Periodic minorants for the fluxonium potential 4φ² − 10 cos φ − cos 2φ

A Josephson junction shunted by an inductor, at zero flux, has H = 4n² + V in units of its charging energy, with V = 4φ² − 10 cos φ − cos 2φ. Here n = −i d/dφ, and φ runs over the whole line. Bound the two lowest levels, E₀ and E₁.

Bounds, including those on π² and E₁ − E₀, are rounded outwards (lower ones down, upper ones up). Gaps come from the printed numbers.

Replacing the cosines by −11 leaves an oscillator of frequency 8, so E₀ ≥ −7.00 and E₁ ≥ 1.00. To do better, take a whole number M, put z = cos(φ/M), and keep the first J of the positive terms in φ² = M²[2(1 − z) + (1/3)(1 − z)² + (4/45)(1 − z)³ + …], for |φ| ≤ πM. Neumann cuts at ±πM only lower the levels, so in each parity the lesser of the inner level and the least V outside is a lower bound. With M = 2, V > 145.8 outside, as π² > 9.8, and J = 1 gives V ≥ −8z⁴ − 12z² − 32z + 41 inside. The inner problem's lowest even and odd states ψ have the sign of a factor G, so μₜ = ∫zᵗGψ dφ are moments of a positive measure (Handy and Bessis). Write (H − E)Gh(z) = GR, with primes for d/dz. Then ∫GRψ dφ = 0 is their recursion.
For E₀, with G = 1 and μ₀ = 1:
  R = (z² − 1)h″ + zh′ + (−8z⁴ − 12z² − 32z + 41 − E)h
  −8μₜ₊₄ − 12μₜ₊₂ − 32μₜ₊₁ + [(t² + 41) − E]μₜ − t(t − 1)μₜ₋₂ = 0
  μ₄ = 5.125 − 0.125E − 4μ₁ − 1.5μ₂
  μ₅ = 5.25μ₁ − 0.125Eμ₁ − 4μ₂ − 1.5μ₃
  μ₆ = (−127 + 3E + 96μ₁ + 126μ₂ − 2Eμ₂ − 64μ₃)/16
At E = −5.4,
  h = z⁴ − 2z³ + 1.6z² − 0.6z + 0.105
  h′ = 4z³ − 6z² + 3.2z − 0.6
  h″ = 12z² − 12z + 3.2
  R = −8z⁸ + 16z⁷ − 24.8z⁶ − 3.2z⁵ + 106.36z⁴ − 154.8z³ + 86.58z² − 19.8z + 1.672
R is positive for −1 < z < 1. As h > 0 too, the local energy E + R/h exceeds E, and E₀ > −5.4 (Barta).
For E₁, with G = sin(φ/4) and μ₀ = 1:
  R = (z² − 1)h″ + (2z + 1)h′ + (−8z⁴ − 12z² − 32z + 41.25 − E)h
  −8μₜ₊₄ − 12μₜ₊₂ − 32μₜ₊₁ + [0.25(4t² + 4t + 165) − E]μₜ + tμₜ₋₁ − t(t − 1)μₜ₋₂ = 0
  μ₄ = (165 − 4E − 128μ₁ − 48μ₂)/32
  μ₅ = (4 + 173μ₁ − 4Eμ₁ − 128μ₂ − 48μ₃)/32
  μ₆ = (−511 + 12E + 400μ₁ + 522μ₂ − 8Eμ₂ − 256μ₃)/64
At E = 6.7,
  h = z⁶ − 2z⁵ + 1.8z⁴ − 0.8z³ + 0.3z² − 0.11z + 0.0316
  h′ = 6z⁵ − 10z⁴ + 7.2z³ − 2.4z² + 0.6z − 0.11
  h″ = 30z⁴ − 40z³ + 21.6z² − 4.8z + 0.6
  R = −8z¹⁰ + 16z⁹ − 26.4z⁸ − 1.6z⁷ + 116.55z⁶ − 170.22z⁵ + 79.9372z⁴ + 1.68z³ − 8.6942z² + 0.3683z + 0.38178
R is positive for −1 < z < 1. Also h > 0, so E₁ > 6.7.

The table has the best bounds found for other M and J too, each with an exactly checked h. Diagonalization guides the choice of M, E and the highest moment, and the times leave out the lower orders run first. The gap is from E₀'s lower bound to its best upper bound, which is given below, relative to E₁ − E₀ ≈ 12.1.

M | J | highest moment in either parity | E₀ ≥ | E₁ ≥ | gap | seconds
2 | 1 | 16 | −4.677 | 7.34 | 0.0023 | 0.3
2 | 2 | 20 | −4.6502 | 7.486 | 1.3×10⁻⁴ | 0.4
3 | 1 | 24 | −4.662 | 7.429 | 0.0011 | 0.6
3 | 3 | 32 | −4.648680 | 7.49938 | 1.4×10⁻⁶ | 1
4 | 4 | 32 | −4.64866388 | 7.4995335 | 2.0×10⁻⁸ | 2
5 | 8 | 40 | −4.6486663 | 7.49953667 | 2.2×10⁻⁷ | 3

For M = 3 and J = 3 the potential is −32z⁶ + 48z⁴ − 43.2z³ + 3.6z² − 75.6z + 88.2. Moments up to z⁸, z¹², z¹⁶, z²⁰ and z²⁴ give E₀ ≥ −7.1, −4.80, −4.6535, −4.64881 and −4.648680.

From above, a Gaussian of variance v, and φ times it, have the energies
  1/v + 4v − 10 exp(−0.5v) − exp(−2v)
  3/v + 12v − 10(1 − v) exp(−0.5v) − (1 − 4v) exp(−2v)

oscillator states of each parity | v | E₀ ≤ | E₁ ≤
1 | 0.3 | −4.622 | 7.69
4 | 0.3 | −4.6486568 | 7.49964
12 | 0.3 | −4.64866364 | 7.49953681
45 | 0.2 | −4.64866364 | 7.49953681

So the best bounds put the transition energy E₁ − E₀ in [12.14820031, 12.14820069].